Closed-form bounds for Schlenk's hydrocarbon in the Hubbard model

The molecule is C₃₂H₂₄, with the SMILES c1ccc([C](c2ccccc2)c2cccc([C](c3ccccc3)c3ccccc3)c2)cc1. Its 32 carbons, numbered in that order, have one π orbital each, and the 36 bonds are 1–2–…–11, 12–13–…–23, 24–25–26–27–28–29, 31–32, 1–32, 4–31, 5–12, 6–11, 12–30, 16–30, 17–24, 18–23 and 24–29. The Hamiltonian is H = −t Σ hᵢⱼ + U Σ nᵢ↑nᵢ↓, where hᵢⱼ = Σσ (c†ᵢσ cⱼσ + h.c.) hops along a bond. Here t = 1 and U = 8, so energies are in units of t.

We bracket E₀, the lowest energy of this finite lattice model with 32 π electrons, from the bond graph and its spectrum. Working figures are rounded, while bounds come from interval arithmetic.

Bounds are rounded outwards (lower ones down, upper ones up), and working figures to the nearest. Gaps and percentages come from the printed bounds.

The graph is bipartite, with the 17 atoms 1, 3, 5, 7, 9, 11, 13, 15, 17, 19, 21, 23, 25, 27, 29, 30 and 31 on one sublattice and 15 on the other, so by Lieb's theorem the ground state has spin 1. Its adjacency matrix A has two zero eigenvalues, and the others are ±x, where y = x² solves y¹⁵ − 36y¹⁴ + 582y¹³ − … − 10752 = 0. So x = 2.4495, 2.3268, 2 (three times), 1.6080, 1.4142 and 1 (eight times). Dropping the repulsion gives E₀ ≥ −2Σx ≥ −43.598.

Langer and Mattis's bound splits H − 64 by spin, into two copies of Tσ + 2Σsᵢ(nᵢσ − ½), where Tσ is one spin's hopping and sᵢ = 2nᵢ,−σ − 1 = ±1 is conserved. With s the diagonal matrix of those signs, each is at least −½tr√(A² + 4 − 2(As + sA)). Changing sign on one sublattice reverses only the last term, so by concavity it can be dropped:
E₀ ≥ 64 − tr√(A² + 4) ≈ 64 − 2(3.1623 + 3.0682 + 3×2.8284 + 2.5663 + 2.4495 + 8×2.2361) − 2×2 = −15.2406, and the certified bound is E₀ ≥ −15.241.

Counting closed walks avoids the eigenvalues. From tr A² = 72, Jensen's inequality gives E₀ ≥ 64 − 32√(9/4 + 4) ≥ −16.000. The graph has 36 bonds, 48 two-bond paths, 66 three-bond paths, eight three-armed stars and five 6-cycles, so tr A⁴ = 2×36 + 4×48 = 264 and tr A⁶ = 2×36 + 12×48 + 6×66 + 12×8 + 12×5 = 1200. The Gauss rule with these moments of y = x² has nodes at the roots of 17y² − 101y + 87, 1.0453 and 4.8959, with weights 21.9884 and 10.0116. It can only overestimate √(y + 4), whose fourth derivative is negative, so E₀ ≥ −15.251, which recovers 99% of the 0.759 that Jensen lost.

For upper bounds, let the two spins fill the negative levels of −A with opposite staggered potentials ±Δ. At Δ = 3.7, with ω = √(x² + Δ²), each eigenvalue ±x contributes −x²/ω to the hopping energy and Δ/ω to the total staggered moment.

x | eigenvalues | ω | x²/ω | Δ/ω
2.4495 | 2 | 4.4373 | 1.3522 | 0.8338
2.3268 | 2 | 4.3708 | 1.2387 | 0.8465
2.0000 | 6 | 4.2059 | 0.9510 | 0.8797
1.6080 | 2 | 4.0343 | 0.6409 | 0.9171
1.4142 | 2 | 3.9611 | 0.5049 | 0.9341
1.0000 | 16 | 3.8328 | 0.2609 | 0.9654
0.0000 | 2 | 3.7000 | 0.0000 | 1.0000

The hopping energy is −17.3538, and the moment per atom is m = 0.93086. Each atom's double occupancy is (1 − mᵢ²)/4, and uneven moments only lower the total, so this spin-density wave's repulsion is at most 64(1 − m²) ≈ 8.5440, and E₀ ≤ −8.809. A self-consistent unrestricted determinant reaches −8.818, with |n↑ − n↓| = 0.94 (1, 2, 3, 7, 8, 9, 10, 11, 13, 14, 15, 19, 20, 21, 22, 23, 25, 26, 27, 28, 29, 30, 31, 32) and 0.91 (4, 5, 6, 12, 16, 17, 18, 24) on the atoms in brackets.

A product of singlets puts the six-electron ground state on the hexagons {1, 2, 3, 4, 31, 32}, {6, 7, 8, 9, 10, 11}, {12, 13, 14, 15, 16, 30}, {18, 19, 20, 21, 22, 23} and {24, 25, 26, 27, 28, 29} (at most −2.0481 each), and leaves one electron on each of atoms 5 and 17. The other six bonds average to zero, so E₀ ≤ −10.240.

With the product of singlets, −15.241 ≤ E₀ ≤ −10.240, a gap of 49% of that state's binding energy from separate atoms. The ground state is also a trial state at any other U′, with energy E₀ + (U′ − 8)D, where D = Σ⟨nᵢ↑nᵢ↓⟩. Langer and Mattis's bound is −25.270 at U′ = 3.5 and −6.361 at U′ = 22, so (−6.361 + 10.240)/14 ≤ D ≤ (−10.240 + 25.270)/4.5. The mean double occupancy D/32 therefore lies between 0.008 and 0.105.